A particle in a polyiamond of 23 triangles

·· ▲A ·· ▲B ·· ▲C ··
▲D ▼E ▲F ▼G ▲H ▼I ▲J
▼K ▲L ▼M ▲N ▼O ▲P ▼Q
▲R ▼S ▲T ▼U ▲V ▼W ··

These equilateral triangles of side 1 are joined along their common edges. Bound the lowest eigenvalue λ₁ of the continuum −∇² with hard walls. Where is the particle?

Bounds are rounded outwards (lower ones down, upper ones up), and the tabulated levels μ are rounded down. Gaps come from the printed bounds.

The area is 23√3/4, so Faber–Krahn gives λ₁ ≥ 1.824. Along the three lattice directions, chord lengths ℓ are at most (4, 4, 4) in F, M and N; (4, 4, 3) in G, H, L, O and U; (4, 3, 3) in P, S, T and V. Each chord costs at least π²/ℓ², |∇ψ|² is 2/3 of the three squared derivatives' sum, and no triangle, listed or not, has a smaller Σ1/ℓ² than the first, so λ₁ ≥ (2π²/3)(1/16 + 1/16 + 1/16) ≥ 1.233.

Crouzeix–Raviart functions are linear on each triangle and match only at edge midpoints. Their lowest level μ obeys μu = 16u − 4s, where s sums u over the other edges of an edge's two triangles. By Collatz–Wielandt, the largest s/u for any positive u on the 27 inner edges bounds μ from below:

edge | u | s | s/u ≤
AE | 26 | 30 + 60 = 90 | 3.462
BG | 41 | 72 + 71 = 143 | 3.488
CI | 25 | 58 + 29 = 87 | 3.480
DE | 30 | 26 + 20 + 60 = 106 | 3.534
DK | 20 | 30 + 40 = 70 | 3.500
EF | 60 | 26 + 30 + 72 + 83 = 211 | 3.517
FG | 72 | 41 + 60 + 83 + 71 = 255 | 3.542
FM | 83 | 60 + 72 + 73 + 89 = 294 | 3.543
GH | 71 | 41 + 72 + 58 + 80 = 251 | 3.536
HI | 58 | 25 + 71 + 80 + 29 = 205 | 3.535
HO | 80 | 71 + 58 + 87 + 67 = 283 | 3.538
IJ | 29 | 25 + 58 + 18 = 101 | 3.483
JQ | 18 | 29 + 34 = 63 | 3.500
KL | 40 | 20 + 73 + 47 = 140 | 3.500
LM | 73 | 83 + 40 + 47 + 89 = 259 | 3.548
LS | 47 | 40 + 73 + 22 + 31 = 166 | 3.532
MN | 89 | 83 + 73 + 87 + 72 = 315 | 3.540
NO | 87 | 80 + 89 + 72 + 67 = 308 | 3.541
NU | 72 | 89 + 87 + 40 + 38 = 254 | 3.528
OP | 67 | 80 + 87 + 34 + 35 = 236 | 3.523
PQ | 34 | 18 + 67 + 35 = 120 | 3.530
PW | 35 | 67 + 34 + 21 = 122 | 3.486
RS | 22 | 47 + 31 = 78 | 3.546
ST | 31 | 47 + 22 + 40 = 109 | 3.517
TU | 40 | 72 + 31 + 38 = 141 | 3.525
UV | 38 | 72 + 40 + 21 = 133 | 3.500
VW | 21 | 35 + 38 = 73 | 3.477

So μ ≥ 16 − 4×259/73 = 132/73, from LM. Liu's bound 1/λ₁ ≤ 1/μ + (0.1893h)² allows for what such functions miss on triangles of side h. With h = 1 it gives λ₁ ≥ 1.698. From above, take a continuous piecewise linear ψ with these values on the lattice with h = 1/2, where dots lie on the wall:

         ·       ·       ·
       ·   ·   ·   ·   ·   ·
     ·   3   ·   4   ·   3   ·
   ·   5   9  11  11   9   5   ·
 ·   5  11  16  18  16  11   5   ·
   ·   8  15  19  19  14   7   ·
     ·   9  15  16  14   8   ·
   ·   3   7   9   9   6   ·
 ·   ·   ·   ·   ·   ·   ·

With Σψ² = 3950 and Σψψ′ = 10219 over neighbouring pairs, λ₁ ≤ 32(11850 − 10219)/(11850 + 10219) ≤ 2.365. On finer meshes, the same two methods give:

h | edges | μ | lower | upper | gap/upper | time
1/2 | 123 | 2.064 | 2.026 | 2.357 | 14% | 8 ms
1/4 | 522 | 2.1355 | 2.125 | 2.243 | 5.3% | 10 ms
1/8 | 2148 | 2.163 | 2.160 | 2.205 | 2.0% | 40 ms
1/16 | 8712 | 2.174 | 2.173 | 2.192 | 0.87% | 0.3 s (also bounding λ₂ to λ₅)

Given λ₂ ≥ 4.75 from the last mesh, Lehmann–Goerisch with 1693 quartic functions narrows this to 2.182421 ≤ λ₁ ≤ 2.182491.

From the largest down, the probabilities in the best trial state, and in brackets those of the Crouzeix–Raviart eigenvector at h = 1 (both uncertified), are N 15.7% (13.5%), M 14.2% (13.2%), O 13.3% (11.9%), F 8.6% (10.2%), H 8.3% (9.5%), U 6.5% (5.3%), L 6.1% (6.0%), G 5.3% (7.7%), P 5.1% (4.3%), S 2.5% (2.4%), E 2.2% (3.3%), I 2.0% (3.0%) and the other eleven together 10.2% (9.7%).